Building the Kantorovich potential of four electrons on 9 sites of a triangular lattice

A finite lattice model has four electrons, at most one per site. Along two unit vectors at 60°, the sites are A (2,0), B (3,0), C (1,1), D (2,1), E (3,1), F (0,2), G (1,2), H (2,2), J (1,3):

    A B
   C D E
  F G H
     J

The softened Coulomb pair energy 300/√(r² + 9) is rounded to w = 95, 87, 83, 75 at squared distances r² = 1, 3, 4, 7. The mean occupations are ρ = A 0.3, B 0.2, C 0.6, D 0.9, E 0.3, F 0.2, G 0.7, H 0.6, J 0.2. A plan is a mixture of configurations (lists of occupied sites) with these means, and V is the least mean repulsion of any plan. No quantum state with these occupations has less.

The pair energies are
   B  C  D  E  F  G  H  J
A 95 95 95 87 83 87 83 75
B    87 95 95 75 83 87 75
C       95 83 95 95 87 83
D          95 87 95 95 87
E             75 87 95 83
F                95 83 87
G                   95 95
H                      95

Given any potential u on the sites, call a configuration's repulsion minus its sum of u its net energy. If c is the lowest of the 126 net energies, averaging gives V ≥ c + Σ u_i ρ_i. Start from u = 0. The lowest configurations are ABFJ, AEFJ, BEFJ, so V ≥ c = 95 + 83 + 75 + 75 + 75 + 87 = 490.

If every lowest configuration has at most k electrons in a set S, but ρ(S) > k, raising u on S by δ gains δ(ρ(S) − k), until a fuller configuration ties. Each step scans many sets for an S with a large gain. It lists the configurations that are lowest, then one that ties with them soonest and its present net energy.
1. S = CDGH has ρ = 2.8 but gets none from ABFJ, AEFJ, BEFJ. BCFH has 2 there, at 514, so δ = 24/2 = 12. Now u = (0, 0, 12, 12, 0, 0, 12, 12, 0), c = 490, V ≥ 523.6.
2. S = ACDFG has ρ = 2.7 but gets at most 2 from ABFJ, AEFJ, BCFH, BCFJ, BCHJ, BEFJ, BFHJ. ACFH has 3 there, at 526 − 12 − 12 = 502, so δ = 12. Now u = (12, 0, 24, 24, 0, 12, 24, 12, 0), c = 466, V ≥ 532.
3. S = DEGHJ has ρ = 2.7 but gets at most 2 from ABFJ, ACFH, ADFH, ADFJ, AEFG, AEFJ, AFGH, BCFH, BCFJ. ADGJ has 3 there, at 534 − 12 − 24 − 24 = 474, so δ = 8. Now u = (12, 0, 24, 32, 8, 12, 32, 20, 8), c = 450, V ≥ 537.6.
4. S = BCD has ρ = 1.7 but gets at most 1 from ADFH, ADFJ, ADGJ, AEFG, AEFJ, AFGH, DEFG. ACDJ has 2 there, at 530 − 12 − 24 − 32 − 8 = 454, so δ = 4. Now u = (12, 4, 28, 36, 8, 12, 32, 20, 8), c = 446, V ≥ 540.4.
5. S = BEH has ρ = 1.1 but gets at most 1 from 15 configurations. BCFH has 2 there, at 514 − 4 − 28 − 12 − 20 = 450, so δ = 4. Now u = (12, 8, 28, 36, 12, 12, 32, 24, 8), c = 442, V ≥ 540.8.
6. S = ABDEGHJ has ρ = 3.2 but gets at most 3 from 16 configurations. ADGH has 4 there, at 550 − 12 − 36 − 32 − 24 = 446, so δ = 4. Now u = (16, 12, 28, 40, 16, 12, 36, 28, 12), c = 430, V ≥ 541.6.

The lowest configurations can now be mixed into ρ, and such a plan attains the bound:
probability | configuration | repulsion | sum of u
0.2 | ADGH | 95 + 87 + 83 + 95 + 95 + 95 = 550 | 120
0.2 | CDEG | 95 + 83 + 95 + 95 + 95 + 87 = 550 | 120
0.2 | CDGH | 95 + 95 + 87 + 95 + 95 + 95 = 562 | 132
0.1 | ADFH | 95 + 83 + 83 + 87 + 95 + 83 = 526 | 96
0.1 | BCGJ | 87 + 83 + 75 + 95 + 83 + 95 = 518 | 88
0.1 | BDFH | 95 + 75 + 87 + 87 + 95 + 83 = 522 | 92
0.1 | CDEJ | 95 + 83 + 83 + 95 + 87 + 83 = 526 | 96
Hence V = 0.2·550 + 0.2·550 + 0.2·562 + 0.1·526 + 0.1·518 + 0.1·522 + 0.1·526 = 541.6, which is 81.8 below the mean field, Σ_{i<j} w_ij ρ_i ρ_j = 623.4. Relative to that 81.8, the gap was 63% initially, 22% after step 1, 4.9% after step 3 and 0.98% after step 5.